Delsarte–Yudin bounds for 52 particles on the sphere S² with the flat-topped repulsion exp(−(r/1.5)⁸)

N = 52 classical particles lie on the unit sphere in ℝ³, and r is the chord between two. The energy E sums exp(−(r/1.5)⁸) over all 1326 pairs, and E₀ is its minimum. Particles may coincide.

Bounds are rounded outwards (lower ones down, upper ones up). Gaps and the slack on the trial come from the printed bounds.

Write exp(−(r/1.5)⁸) as f(t), with t = x·y = 1 − r²/2. The zonal polynomials of S² are P₁ = t, P₂ = (3t² − 1)/2, P₃ = (5t³ − 3t)/2, P₄ = (35t⁴ − 30t² + 3)/8, P₅ = (63t⁵ − 70t³ + 15t)/8, … By the addition theorem, each structure factor S_k = 1 + (1/26) Σ_pairs P_k(t) is a sum of squares. For h = Σ c_k P_k,
E = 1352 c₀ − 26 h(1) + Σ_pairs (f − h) + 26 Σ_(k≥1) c_k S_k,
so E₀ ≥ 1352 c₀ − 26 h(1) if h ≤ f and c₁, c₂, … ≥ 0. Numerically f = 0.510 + 0.688 P₁ − 0.0211 P₂ − 0.262 P₃ + 0.0204 P₄ + 0.0960 P₅ − 0.0145 P₆ + … The negative P₂ term rules out h = f.

Linear programs find h, and interval arithmetic proves h ≤ f. The dual optimum (uncertified) gives a particle w partners at each contact point t, and its first negative S_k shows the least degree worth trying next.
degree | t (w) with w ≥ 0.01 | f(t) | lower bound | next S_k ≤ −0.002 (k ≤ 30) | seconds
1 | −0.391 (37.4), 1 (13.6) | 0.097, 1 | 447.92 | – | 0.02

The best of 300 descents puts the particles on 4 sites, to within r = 0.02: 4 sites holding 13. Pairs of sites lie at t = −1/3 (×6). Its S_k start 0, 0, 29, 13, 0, 21. Its verified energy gives 447.92 ≤ E₀ ≤ 452.98. Random positions average 676.1, so the correlation energy (the amount that the upper bound saves) is 223.1. Relative to the correlation energy, the gap is 2.3% at degree 1.

A short certificate is exactly
h = 0.3503 + 0.649 P₁,
with h ≤ f proved on 9 subintervals. It has h(1) = 0.9993 against f(1) = 1, so E₀ ≥ 447.62. Its slack on the trial is 5.36. From unrounded values, the S_k supply under 0.1% of that. The table shares out the rest, assigning the trial's pairs to the nearest local minimum of f − h.
t | P₁ | f | h | pairs | share of slack
−0.391 | −0.391 | 0.0966 | 0.0965 | 1014 | 95.9%
1 | 1 | 1.0000 | 0.9993 | 312 | 4.1%

The same h gives E₀ ≥ 0.17515N² − 0.49965N for every N.
N | lower | trial's sites × occupancy | upper
50 | 412.89 | 2×13 + 2×12 | 418.11
51 | 430.08 | 3×13 + 1×12 | 435.43
52 | 447.62 | 4×13 | 452.98
53 | 465.51 | 1×14 + 3×13 | 471.29
54 | 483.75 | 2×14 + 2×13 | 489.80

Must particles come close? If all pairs have r ≥ r₀, h ≤ f is only needed there, and degree 30 gives E ≥ 447.97 for r₀ = 0.02, E ≥ 448.21 for r₀ = 0.05 and E ≥ 455.14 for r₀ = 0.1. The last exceeds the upper bound, so every ground state has a pair with r < 0.1.